Quantum bond vibrations in an acyclic C₁₃H₁₅ skeleton

In a Su–Schrieffer–Heeger model without Coulomb terms, 13 π electrons in all, each of spin ½, move on 13 carbon atoms, bonded along 1–2–3–4–5–6–7–8–9–10–11, 3–13, 7–12. The one-electron matrix h has −t on each of the 12 bonds, and each t is the coordinate of its own untruncated oscillator, with the potential (t − 1)²/κ and the quantum ω. In units of an unstrained bond's hopping, κ = 0.4 and ω = 0.1. Enclose the ground energy E, counted from the free oscillators' zero-point energy.

Bounds are rounded outwards (lower ones down, upper ones up), and both terms of a bond's energy are rounded so as to lower it. The tables' gaps come from the printed numbers.

At t = 1, det(x + h) = x(x¹² − 12x¹⁰ + 53x⁸ − 106x⁶ + 96x⁴ − 35x² + 4). The occupied Hückel levels are −2.071, −1.891, −1.502, −1.103, −0.673, −0.458, 0, the last singly, which give −15.396. A Lewis structure that doubles 1–2, 3–13, 5–6, 7–12, 8–9, 10–11, at t = 1.4, gives E ≤ −6·2.4 = −14.4.

At any geometry the electrons' energy is at least −tr|X|, with X = h − μ, and tr|X| ≤ tr(A + XA⁻¹X)/2 for every matrix A > 0. That is quadratic in the t's, so H lies above a set of softened harmonic oscillators. For μ = 0 and a diagonal A, each atom adds −A/2. A bond gains −ct², with c the mean of 1/A on its two atoms, and its ground energy is −c/(1 − κc) + (ω/2)(√(1 − κc) − 1).
A = 1.8, as in McClelland's bound, gives E ≥ −13·0.9 − 12(0.7143 + 0.006) = −20.3436. Better, take A = 1.3 on the four atoms with one bond, 1.8 on the seven atoms with two bonds and 2.2 on the two atoms with three bonds:
two bonds of type 1–2: c = 155/234, 1 − κc = 86/117, energy −0.9012 − 0.0072
two bonds of type 1–3: c = 175/286, 1 − κc = 108/143, energy −0.8102 − 0.0066
four bonds of type 2–2: c = 5/9, 1 − κc = 7/9, energy −0.7143 − 0.006
four bonds of type 2–3: c = 50/99, 1 − κc = 79/99, energy −0.633 − 0.0054
So E ≥ −(4·1.3 + 7·1.8 + 2·2.2)/2 − 2·0.9084 − 2·0.8168 − 4·0.7203 − 4·0.6384 = −19.9852.

From above, relaxing the bonds to t = 1 + κp, with p the bond order, moves the levels to −2.56, −2.34, −1.90, −1.43, −0.94, −0.68, 0, at an elastic cost of 2.163. From the unrounded levels, that determinant gives E ≤ −17.535, and mixing in states with one phonon and one electron–hole pair gives E ≤ −17.559 (30 ms). The tables give upper minus lower bound relative to the upper bound's gain over Hückel, here 2.163. The choice A = |X|, with μ at the Fermi level, makes the inequality exact at one geometry, but here μ lies on the half-filled level, so |X| is singular. The first two rows are worked above, and the last bound is a separate certificate with a full matrix A.
A | E ≥ | gap
a number | −20.3436 | 129%
by number of bonds | −19.9852 | 112%
optimized (9 ms) | −17.776 | 10%

The optimized A leaves frequencies of 0.43, 0.48, 0.49, 0.77, 0.80, 0.81, 0.83, 0.85, 0.87, 0.88, 0.90, 0.90 times ω. Against the determinant it loses 0.241, 38% of that in the potential's minimum and 62% in zero-point energy, while the phonon admixture gains 0.024. Uncertified:
bonds | relaxed t | mean t in the lower bound
1–2 | 1.37 | 1.37
2–3 | 1.14 | 1.14
3–4, 6–7 | 1.19 | 1.19
3–13, 7–12 | 1.31 | 1.31
4–5 | 1.27 | 1.26
5–6 | 1.27 | 1.27
7–8 | 1.15 | 1.15
8–9 | 1.34 | 1.33
9–10 | 1.17 | 1.17
10–11 | 1.36 | 1.36

one change | range of relaxed t | E ≥, optimized A | E ≤ | gap
ω = 0.03 | as above | −17.662 | −17.542 | 5.6%
ω = 0.3 | as above | −18.041 | −17.601 | 20%
ω = 0.5 | as above | −18.275 | −17.636 | 29%
ω = 1 | as above | −18.805 | −17.705 | 48%
κ = 0.1 | 1.04 to 1.09 | −16.018 | −15.933 | 16%
κ = 0.2 | 1.08 to 1.18 | −16.607 | −16.473 | 12%
κ = 0.3 | 1.11 to 1.28 | −17.192 | −17.015 | 11%
κ = 1.2 | 1.34 to 2.15 | −22.514 | −21.988 | 8.0%
κ = 1.5 | 1.40 to 2.45 | −24.331 | −23.677 | 7.9%